From density inequalities to an energy bound: Au¹⁴⁺

The gold ion Au¹⁴⁺ has 65 electrons and a fixed nucleus, with H = Σᵢ(−½∇ᵢ² − 79/rᵢ) + W (continuum, nonrelativistic, atomic units), where W sums 1/rᵢⱼ over 2080 pairs. A state with density ρ has kinetic energy T ≥ K∫ρ^(5/3) with K = 2.235 (Lieb–Thirring, with Frank, Hundertmark, Jex and Nam's constant), and ⟨W⟩ ≥ D(ρ) − C∫ρ^(4/3) with C = 1.68 (Lieb–Oxford), where D is the Hartree energy. Use them to bound Au¹⁴⁺'s lowest energy E.

Bounds are rounded outwards (lower ones down, upper ones up). Gaps and percentages come from the printed numbers.

The Hartree–Fock determinant [Kr] 4d¹⁰ 4f¹⁴ 5s² 5p³ ⁴S° gives E ≤ −17802. It has T = 17803 against K∫ρ^(5/3) = 13210, and a repulsion 329 below its Hartree energy against the allowance C∫ρ^(4/3) = 718 (ρ spherically averaged). So Lieb–Thirring gives away 4593, or 26% of T, and Lieb–Oxford 389.

Without W, Lieb–Thirring gives E ≥ −1.471 × 79² × 65^(1/3) ≥ −36913, where the exact shells give −79²(2/2 + 8/8 + 18/18 + 32/32 + 5/50) ≥ −25589. To keep W, use D(ρ) ≥ ∫Vρ − D(σ), which drops D(ρ − σ) ≥ 0. Here σ is a sum of Gaussians of charges q and radii a, with the potential V = Σq erf(r/a)/r. Then E ≥ 65μ − D(σ) + ∫min[Kρ^(5/3) − Cρ^(4/3) − (79/r − V + μ)ρ], minimized over ρ at each point. With (q, a) = (1.3, 0.0082), (7.6, 0.039), (22.9, 0.13), (32.9, 0.37) and μ = −15, E ≥ −27326. That is still 1737 below the bare shells.

Instead, apply Lieb–Thirring only to a share ε of T, just to tame the concave term, and keep the rest exact. As f(ρ) = εKρ^(5/3) − Cρ^(4/3) ≥ −C²ρ/(4εK), that costs about εT + 65C²/(4εK) = 17803ε + 20.5/ε, which suggests ε ≈ 0.034. The full bound is best at ε = 0.033, which leaves 65 electrons in h = −0.4835∇² − 79/r + V − C²/(0.132K), a shift of about 9.57. Then (q, a) = (1.3, 0.011), (5.2, 0.043), (15.6, 0.12), (32.7, 0.35), (10.3, 0.71) gives D(σ) ≤ 6554.42 (the unrounded sum of self-energies near 61.3, 251, 809, 1219, 59.6 and cross terms near 172, 190, 137, 21.3, 718, 544, 85.0, 1556, 252, 480) and, per electron, the lower bounds 1s² −2765.28, 2s² −473.09, 2p⁶ −454.44, 3s² −123.94, 3p⁶ −115.36, 3d¹⁰ −99.50, 4s² −40.30, 4p⁶ −36.68, 4d¹⁰ −30.11, 4f¹⁴ −21.39, 5s² −21.15, 5p³ −19.89, so E ≥ −12141.63 − 6554.42 ≥ −18697.

A better line under f is a tangent to its convex envelope g, taken at the local value of σ: f(ρ) ≥ g(σ) + g′(σ)(ρ − σ). For ε = 0.048, g = f above ρ = (C/(2εK))³ = 480, where the determinant has about 17 electrons. Now h = −0.476∇² − 79/r + V + g′(σ), with (q, a) = (0.17, 0.0057), (1.2, 0.013), (5.3, 0.046), (15.2, 0.12), (33.8, 0.35), (9.2, 0.73). The tables give its terms at a few radii (adding V's parts as rounded), and then its filled levels beside the unscreened ones.

r | σ | V | g′(σ)
0.01 | 72900 | 17 + 87 + 128 + 143 + 109 + 14 = 498 | 218
0.03 | 8500 | 6 + 40 + 114 + 140 + 109 + 14 = 423 | 28.8
0.1 | 1010 | 2 + 12 + 53 + 116 + 106 + 14 = 303 | −4.48
0.3 | 74.5 | 0.6 + 4.0 + 17.7 + 50.6 + 87.3 + 13.5 = 173.7 | −6.58
1 | 0.691 | 0.2 + 1.2 + 5.3 + 15.2 + 33.8 + 8.7 = 64.4 | −6.58

subshell | electrons | −79²/(1.904n²) | determinant's orbital energy | level ≥
1s | 2 | −3278 | −2717 | −2668.13
2s | 2 | −819 | −468 | −462.61
2p | 6 | −819 | −449 | −447.01
3s | 2 | −364 | −120 | −120.98
3p | 6 | −364 | −111 | −113.39
3d | 10 | −364 | −95.1 | −98.86
4s | 2 | −205 | −34.5 | −37.68
4p | 6 | −205 | −30.7 | −34.30
4d | 10 | −205 | −23.8 | −27.95
4f | 14 | −205 | −14.5 | −19.27
5s | 2 | −131 | −12.8 | −18.50
5p | 3 | −131 | −11.6 | −17.29

With D(σ) ≤ 6526.79 (the unrounded sum of self-energies near 2.02, 44.2, 244, 768, 1302, 46.3 and cross terms near 16.2, 21.9, 24.3, 18.5, 2.42, 150, 171, 131, 17.1, 707, 573, 75.2, 1567, 213, 433) and ∫[σg′(σ) − g(σ)] ≤ 231.44, E ≥ −11773.75 − 6526.79 − 231.44 ≥ −18532. Other shares, with σ refitted, give:

ε | constant shift: E ≥ | tangent: E ≥ | gain
0.01 | −19707 | −19705 | 2
0.02 | −18861 | −18827 | 34
0.1 | −19625 | −18700 | 925
0.2 | −21950 | −19206 | 2744

Evaluating each step in the determinant splits the gap (uncertified):

step | constant, ε = 0.033 | tangent, ε = 0.048
Lieb–Oxford | 389 | 389
Lieb–Thirring on εT | 152 | 220
replacing f by a line | 340 | 110
D(ρ − σ) | 2 | 1
the rest (orbital relaxation, mesh and rounding) | 12 | 10

The pointwise, constant and tangent bounds miss the determinant by 53%, 5.0% and 4.1% of its energy. In the last, Lieb–Oxford causes 53% of the gap. The bound −18532 closes 91% of the bare shells' gap. Onsager's smearing, which needs no share of T, gives the best bound, E ≥ −18119. The pointwise, constant and tangent bounds took 1, 2 and 13 seconds, but the constant one started from the σ of Onsager's bound, which took 11.